The order of the low levels of two electrons on charges 3/2, 1 and 3/2 (isosceles triangle with apex angle 90°, R = 2.5 bohr)

Two electrons move in the continuum around fixed point charges: X(1) and X(3) are each a distance R from X(2), at an angle of 90°, where R = 2.5. In atomic units Ĥ = h₁ + h₂ + 1/r₁₂, with h = −∇²/2 − (3/2)/r_X(1) − 1/r_X(2) − (3/2)/r_X(3). Energies omit the Coulomb energy among the centres, 2·(3/2)/2.5 + (9/4)/3.536 ≈ 1.836. The point group is C2v, with X(1) at (0, 1.77, −0.44), X(2) at (0, 0, 1.33) and X(3) at (0, −1.77, −0.44). Levels are numbered 1¹A₁, 2¹A₁, … in each sector. How much of their order can be proved?

Bounds are rounded outwards (lower ones down, upper ones up). Gaps come from the printed numbers.

The states of h below −0.389 are counted by the eigenvalues above 1 of its Birman–Schwinger kernel. Expanding that in 1518 Sturmians, with a bound on the rest, shows that eigenvalue number 29 is at most 0.971, so there are only 28: 12×a₁ + 7×b₂ + 6×b₁ + 3×a₂. Gaussian orbitals |i⟩ approximate those, and 2×b₁ + 3×b₂ + 4×a₁ + a₂ more allow for correlation. Bounds on their residuals prove h ≥ Σ eᵢ|i⟩⟨i| − 0.389(1 − P), where P projects on all 38. These are the main ones used below, with their radius about the centre of charge, their mean inverse distance from each kind of centre (which shows where they sit) and their e:

orbital | √⟨r²⟩ | ⟨1/r_X(1)⟩ | ⟨1/r_X(2)⟩ | e
1a₁ | 1.86 | 0.80 | 0.55 | −2.0574
1b₂ | 2.07 | 0.93 | 0.41 | −1.9138
2a₁ | 1.99 | 0.53 | 1.04 | −1.5087
1b₁ | 2.55 | 0.40 | 0.43 | −1.0906
3a₁ | 2.5 | 0.48 | 0.38 | −1.0453
2b₂ | 3.0 | 0.40 | 0.44 | −0.8954
4a₁ | 3.6 | 0.34 | 0.33 | −0.8774
3b₂ | 4.2 | 0.35 | 0.26 | −0.7654

Without repulsion a configuration has its bare energy, the sum of its e. A state with an electron outside P is only known to lie above −2.0574 − 0.389 = −2.4464, a ceiling on every bound from these orbitals. Bazley's projection restores part of the repulsion: by Cauchy–Schwarz, 1/r₁₂ is at least the operator that is (Q r₁₂ Q)⁻¹ on a set Q of configurations and 0 elsewhere, so that replacement lowers every level. Here Q holds all 1444 products, and the true Ĥ in the same space gives upper bounds (14 s). Each gap is relative to the level's distance below the one-electron ion at −2.056.

level | leading configuration (uncertified) | its bare energy | lower | upper | gap
1¹A₁ | (1a₁)² 75% | −2.0574 − 2.0574 = −4.1148 | −3.696 | −3.689 | 0.43%
1³B₂ | 1a₁ 1b₂ 98% | −2.0574 − 1.9138 = −3.9712 | −3.658 | −3.654 | 0.25%
1¹B₂ | 1a₁ 1b₂ 76% | −2.0574 − 1.9138 = −3.9712 | −3.301 | −3.272 | 2.4%
2¹A₁ | (1b₂)² 44% | −1.9138 − 1.9138 = −3.8276 | −3.272 | −3.249 | 1.9%
1³A₁ | 1a₁ 2a₁ 98% | −2.0574 − 1.5087 = −3.5661 | −3.184 | −3.176 | 0.71%
2³B₂ | 1b₂ 2a₁ 97% | −1.9138 − 1.5087 = −3.4225 | −3.058 | −3.050 | 0.80%
3¹A₁ | 1a₁ 2a₁ 55% | −2.0574 − 1.5087 = −3.5661 | −2.993 | −2.950 | 4.8%
2¹B₂ | 1b₂ 2a₁ 65% | −1.9138 − 1.5087 = −3.4225 | −2.932 | −2.899 | 3.9%
1³B₁ | 1a₁ 1b₁ 94% | −2.0574 − 1.0906 = −3.1480 | −2.807 | −2.800 | 0.94%
1¹B₁ | 1a₁ 1b₁ 89% | −2.0574 − 1.0906 = −3.1480 | −2.771 | −2.760 | 1.6%
2³A₁ | 1a₁ 3a₁ 90% | −2.0574 − 1.0453 = −3.1027 | −2.746 | −2.736 | 1.5%
1¹A₂ | 1b₂ 1b₁ 71% | −1.9138 − 1.0906 = −3.0044 | −2.689 | −2.683 | 0.96%
4¹A₁ | 1a₁ 3a₁ 64% | −2.0574 − 1.0453 = −3.1027 | −2.686 | −2.661 | 4.1%
1³A₂ | 1b₂ 1b₁ 80% | −1.9138 − 1.0906 = −3.0044 | −2.679 | −2.673 | 0.97%
3³A₁ | 1a₁ 4a₁ 90% | −2.0574 − 0.8774 = −2.9348 | −2.661 | −2.657 | 0.67%
3³B₂ | 1a₁ 2b₂ 62% | −2.0574 − 0.8954 = −2.9528 | −2.655 | −2.646 | 1.5%
5¹A₁ | 1a₁ 4a₁ 73% | −2.0574 − 0.8774 = −2.9348 | −2.644 | −2.634 | 1.7%
3¹B₂ | 1a₁ 2b₂ 29% | −2.0574 − 0.8954 = −2.9528 | −2.627 | −2.609 | 3.3%
4³B₂ | 1a₁ 3b₂ 65% | −2.0574 − 0.7654 = −2.8228 | −2.586 | −2.580 | 1.1%
4¹B₂ | 1a₁ 2b₂ 35% | −2.0574 − 0.8954 = −2.9528 | −2.584 | −2.573 | 2.1%
5³B₂ | 1b₂ 3a₁ 68% | −1.9138 − 1.0453 = −2.9591 | −2.579 | −2.569 | 1.9%

The same calculation puts every other level at −2.548 or above, so exactly 11·1 + 10·3 = 41 states lie lower, counting each level's spin and spatial degeneracy. The proved order is 1¹A₁ < 1³B₂ < {1¹B₂, 2¹A₁} < 1³A₁ < 2³B₂ < 3¹A₁ < 2¹B₂ < 1³B₁ < 1¹B₁ < 2³A₁ < {1¹A₂, 4¹A₁, 1³A₂, 3³A₁} < 3³B₂ < 5¹A₁ < 3¹B₂ < {4³B₂, 4¹B₂, 5³B₂}, with chains of overlapping enclosures in braces. Within braces, 1¹A₂ lies below 1³A₂; 1³A₂ lies below 3³A₁; 4³B₂ lies below 5³B₂. Repulsion puts 2³B₂ below 3¹A₁, although 1b₂ 2a₁ starts 0.1436 above 1a₁ 2a₁.

Separate Temple–Lehmann bounds with correlated Gaussians narrow 1¹A₁ to [−3.6902431, −3.6902300], 1³B₂ to [−3.65460660, −3.65460223], 1¹B₂ to [−3.2760175, −3.2759815], 2¹A₁ to [−3.252258, −3.252187] and 3¹A₁ to [−2.95722, −2.95700]. That sharpens the order to 1¹A₁ < 1³B₂ < 1¹B₂ < 2¹A₁ < 1³A₁ < 2³B₂ < 3¹A₁ < 2¹B₂ < 1³B₁ < 1¹B₁ < 2³A₁ < {1¹A₂, 4¹A₁, 1³A₂, 3³A₁} < 3³B₂ < 5¹A₁ < 3¹B₂ < {4³B₂, 4¹B₂, 5³B₂}. Within braces, 1¹A₂ lies below 1³A₂; 1³A₂ lies below 3³A₁; 4³B₂ lies below 5³B₂.

Where one configuration makes up at least half of both a triplet and a singlet of the same symmetry, the best of these enclosures test Hund's rule. The means are those of the pure configuration in each spin:

configuration | levels | ⟨r₁₂⟩ | ⟨1/r₁₂⟩ | singlet − triplet | lower level
1a₁ 1b₂ | 1³B₂, 1¹B₂ | 3.36, 1.58 | 0.325, 0.873 | [0.37858473, 0.37862510] | triplet
1a₁ 2a₁ | 1³A₁, 3¹A₁ | 2.79, 2.34 | 0.403, 0.605 | [0.21878, 0.22700] | triplet
1b₂ 2a₁ | 2³B₂, 2¹B₂ | 2.99, 2.57 | 0.381, 0.533 | [0.118, 0.159] | triplet
1a₁ 1b₁ | 1³B₁, 1¹B₁ | 3.09, 2.80 | 0.375, 0.452 | [0.029, 0.047] | triplet
1a₁ 3a₁ | 2³A₁, 4¹A₁ | 2.95, 2.76 | 0.399, 0.504 | [0.050, 0.085] | triplet
1b₂ 1b₁ | 1³A₂, 1¹A₂ | 3.10, 3.06 | 0.375, 0.409 | [−0.016, −0.004] | singlet
1a₁ 4a₁ | 3³A₁, 5¹A₁ | 3.81, 3.74 | 0.305, 0.352 | [0.013, 0.027] | triplet